Six quantum particles joined as a network of 10 bonds: bounds from springs

Six distinguishable particles of mass 1, except that number 6 has mass 2, move in the three-dimensional continuum at zero total momentum. They are bonded along 12, 13, 16, 23, 24, 25, 36, 45, 46, 56, and H = Σpᵢ²/2mᵢ + Σ_bonds v(r), with ħ = 1. Bound the ground-state energy E for v = −1/√r and v = r³.

Bounds are rounded outwards (lower ones down, upper ones up), and the constants in their formulas in the safe direction; error margins can move even an exact value by one in its last digit. Percentages come from the printed numbers.

If the kinetic energy is at least Σap², with each p conjugate to its bond, then E is at least the sum of the lowest levels e(a) of ap² + v. The naive split divides each particle's 1/2m equally among its bonds. Any springs kr²/2 on the bonds give a split that wastes nothing: if their ground state has ⟨r²⟩ = (3/2)D on a bond, then a = kD²/2 and p = Σₗ⟨rₗ·r⟩pₗ/⟨r²⟩ (optimized Hall–Post). In the tables D, a and e are rounded down in turn, and sums count each bond of a row. For k = 1 the normal modes' z = ω² solve (z − 2)(z − 4)²(z² − 8z + 14) = 0, and are 2, 2.59, 4, 4, 5.41, so Σω = ΣD ≈ 9.35.
bonds | naive a | D | a
12, 23, 24, 25 | 1/6 + 1/8 = 7/24 | 0.982171 | 0.482329
13, 45 | 1/6 + 1/6 = 1/3 | 0.999999 | 0.499999
16, 36, 46, 56 | 1/6 + 1/16 = 11/48 | 0.855102 | 0.365599

For v = −1/√r, scaling gives e(a) ≥ −0.438042/a^(1/3). The best springs obey k ∝ 1/D^(5/4), solved by iteration (0.06 s) and rounded.
bond | naive e | e at k = 1 | tuned k | D | a | e
12 (×4) | −0.6606 | −0.5586 | 0.78 | 1.0900 | 0.4633 | −0.5662
13 (×2) | −0.6318 | −0.5519 | 0.77 | 1.0976 | 0.4638 | −0.5659
16 (×4) | −0.7159 | −0.6127 | 1 | 0.8906 | 0.3965 | −0.5963
Summing over bonds gives E ≥ −6.7696 (naive), −5.7890 (k = 1) and −5.7818 (tuned k). Parabolas α + 0.0597 kr²/2 that touch v lie above it, so envelope theory gives Σα + (3/2)Σω ≤ −7.9299 + 12.9808 × √0.0597, and E ≤ −4.7582. A Gaussian with variances sD has ⟨H⟩ ≤ 3.2452/s − 8.5885/s^(1/4), so E ≤ −5.6128 at s = 1.73. Write it as exp(−ρ²/4s). Any function of this hyperradius ρ sees at most −0.86539∇² − 16.541/√ρ in 15 dimensions, the operator that reproduces those terms, so E ≤ −5.6492. A sum of 50 Gaussians reaches −5.7027 (14 s).
Thus −5.7818 ≤ E ≤ −5.7027. Relative to the best upper bound, the three splits fall short by 19%, 1.5% and 1.4%, and the envelope misses by 17%. Tuning the springs closes 8% of the gap left at k = 1.

For v = r³, scaling gives e(a) ≥ 3.45056 a^(3/5). The best springs obey k ∝ √D, solved by iteration (0.05 s) and rounded.
bond | naive e | e at k = 1 | tuned k | D | a | e
12 (×4) | 1.647 | 2.22789 | 0.99 | 0.991280 | 0.486404 | 2.23917
13 (×2) | 1.784 | 2.27651 | 1 | 1.010152 | 0.510203 | 2.30428
16 (×4) | 1.425 | 1.88665 | 0.93 | 0.876980 | 0.357628 | 1.86186
Summing over bonds gives E ≥ 15.856 (naive), 21.01118 (k = 1) and 21.01268 (tuned k). Parabolas α + 2.85 kr²/2 that touch v lie below it, so envelope theory gives Σα + (3/2)Σω ≥ −3.901 + 13.812 × √2.85, and E ≥ 19.416. A Gaussian with variances sD has ⟨H⟩ ≤ 3.4531/s + 59.129 s^(3/2), so E ≤ 21.083 at s = 0.273. Functions of its hyperradius see at most −0.92083∇² + 0.97022 ρ³ in 15 dimensions, so E ≤ 21.063. A sum of 50 Gaussians reaches 21.040 (7.4 s).
Thus 21.01268 ≤ E ≤ 21.040. Relative to the best upper bound, the three splits fall short by 25%, 0.14% and 0.13%, and the envelope misses by 7.7%. Tuning the springs closes 5% of the gap left at k = 1.